A band-filling lower bound for the infinite-U Hubbard model on the Laves graph at n = 1/2

Spin-½ electrons move on an infinite three-dimensional lattice with sites A, B, C and D in each cell, and the operators c are projected so that no site is doubly occupied. Each cell's bonds, with the far end's cell offset in brackets, are A–B, A–C, A–D, B–C(1,0,0), C–D(0,1,0), D–B(0,0,1). Each site has three bonds.

  H = −Σ_bonds t T_ij,

with T_ij = Σ_σ (c†_iσ c_jσ + h.c.) and n_i = n_i↑ + n_i↓. Here t = 1. There are n = 1/2 electrons per site, or 2 per cell, and e is the ground-state energy per site. How well does Pauli's principle for the projected operators bound e?

Bounds are rounded outwards (lower ones down, upper ones up), and a tiny safety margin can shift even round values. Gaps and percentages come from the printed numbers.

All sites are equivalent, so a ground state averaged over lattice symmetries and spin rotations has ⟨n_iσ⟩ = 1/4. The projected operators obey {c_iσ, c†_jσ} = δ_ij (1 − n_i,−σ), so a level ε of the hopping matrix holds at most 3/4 of an electron of each spin. For any μ,
  e ≥ 0.5μ + 2 avg f(ε), with f = min(0, τ) and τ = (3/4)(ε − μ),
where avg is the mean over the levels.

At wave vector k the levels solve ε⁴ − 6ε² + (2 cos k₁ + 2 cos k₂ + 2 cos k₃ + 2 cos(k₁ + k₂ + k₃))ε + 3 − 2 cos(k₁ + k₂) − 2 cos(k₁ + k₃) − 2 cos(k₂ + k₃) = 0. Let w sum the products of t over the walks of j steps from A to each site. By j:
    1: 1 on B, C, D. Σw² = 3.
    2: 3 on A; 1 on B(−1,0,0), C(0,−1,0), D(0,0,−1), B(0,0,1), D(0,1,0), C(1,0,0). Σw² = 15.
    3: 5 on B, C, D; 1 on B(−1,−1,0), D(−1,0,−1), A(−1,0,0), C(0,−1,−1), A(0,−1,0), A(0,0,−1), A(0,0,1), A(0,1,0), B(0,1,1), A(1,0,0), C(1,0,1), D(1,1,0). Σw² = 87.
    4: 15 on A; 7 on 6 sites; 1 on 24 sites. Σw² = 543.
    5: 29 on 3 sites; 9 on 12 sites; 3 on A(−1,−1,−1), A(1,1,1); 2 on 9 sites; 1 on 24 sites. Σw² = 3573.
    6: 87 on A; 47 on 6 sites; 13 on 12 sites; 12 on 6 sites; 11 on 6 sites; 2 on 18 sites; 1 on 30 sites. Σw² = 24543.
The moment M_j = avg ε^j is (−1)^j w at the start, and M_2j = Σw². So M_2 = 3, M_4 = 15, M_6 = 87 and M_8 = 543, and odd ones vanish.

A site's |t| add up to 3, so x = ε/3 lies in [−1, 1], and any polynomial p(x) ≤ f there gives a bound. It suffices that p ≤ 0 and p ≤ τ, which exact root isolation confirms. The mean of x^j is M_j/3^j.
  μ = −0.6: τ = 0.75ε + 0.45, p = −0.92x² + 0.757x − 0.156, and −0.3 + 2(−0.156 − 0.92 × 1/3) gives e ≥ −1.2254.
  μ = −1.4: τ = 0.75ε + 1.05, p = −0.416x⁴ + 0.695x³ − 0.333x² + 0.035x − 0.002, and −0.7 + 2(−0.002 − 0.333 × 1/3 − 0.416 × 5/27) gives e ≥ −1.0801.
  μ = −1.2: τ = 0.75ε + 0.9, p = 0.664x⁶ − 0.622x⁵ − 0.959x⁴ + 1.303x³ − 0.38x² − 0.006x − 0.001, and −0.6 + 2(−0.001 − 0.38 × 1/3 − 0.959 × 5/27 + 0.664 × 29/243) gives e ≥ −1.0521.
For the last, with each entry rounded from its exact value:
ε | τ | f | p
−3 | −1.350 | −1.350 | −1.351
−2.25 | −0.788 | −0.788 | −0.798
−1.5 | −0.225 | −0.225 | −0.286
−0.75 | 0.338 | 0 | −0.047
0 | 0.900 | 0 | −0.001
0.75 | 1.463 | 0 | −0.010
1.5 | 2.025 | 0 | −0.005
2.25 | 2.588 | 0 | −0.002
3 | 3.150 | 0 | −0.001

Upper bounds come from trial states. Uncorrelated sites, filled at random, have energy 0. A Fermi sea with one fixed spin direction on each site (a net spin of 0.25 per site) gives e ≤ −0.7692. Separate rods holding 5/6 of the bonds, in matrix-product states of bond dimension 50, give e ≤ −0.7005. A gap is the distance from a lower bound to −0.7692, relative to the energy 0.7692 gained over the uncorrelated sites.

Higher degrees use longer walks:
highest degree allowed | μ | lower bound | gap | seconds
2 | −0.6 | −1.2254 | 59% | 0.2
4 | −1.4 | −1.0801 | 40% | 0.1
6 | −1.2 | −1.0521 | 37% | 0.1
8 | −1.06 | −1.0311 | 34% | 0.1
12 | −0.99 | −1.0158 | 32% | 0.2
16 | −1.01 | −1.0061 | 31% | 0.3
24 | −1.01 | −0.9993 | 30% | 0.5

Without the projection, the degree-24 bound on the free band is −1.1352, a gap of 48%. The table's last row closes 37% of that.

Anderson's bound instead spreads one cell of H − μN over equivalent terms of an operator h on the sites B000 A100 B100 C100 D100 D110, numbered from 1, and takes its lowest level over all particle numbers. Sites are named by position, so B100 is site B of cell (1,0,0). The best weights, at μ = 0, round to
  h = −4.03(T_14 + T_23 + T_25 + T_46)/4 − 1.97 T_24 − 0.07(n_1 + n_3 + n_5 + n_6)/4 + 0.07(n_2 + n_4)/2.
With 0, 1, 2, … electrons the lowest levels are about 0.00, −2.69, −3.55, −3.650, −3.58, −2.74, 0.00. The proved minimum gives e ≥ −3.6499/4 ≥ −0.9125.
Below, n varies, and new upper bounds are from mean-field states.
n | no projection | degree 24 | cluster | upper bound
1/8 | −0.3356 | −0.3339 | −0.3751 | −0.3122
1/4 | −0.6295 | −0.6202 | −0.6751 | −0.5659
1/2 | −1.1352 | −0.9993 | −0.9125 | −0.7692
3/4 | −1.4116 | −0.9082 | −0.6751 | −0.5659
7/8 | −1.5053 | −0.5841 | −0.3751 | −0.3122
The cluster beats the degree-24 bound at n = 1/2, 3/4 and 7/8.

Result: −0.9125 ≤ e ≤ −0.7692, a gap of 19%. The lower bound comes from the cluster, as worked above.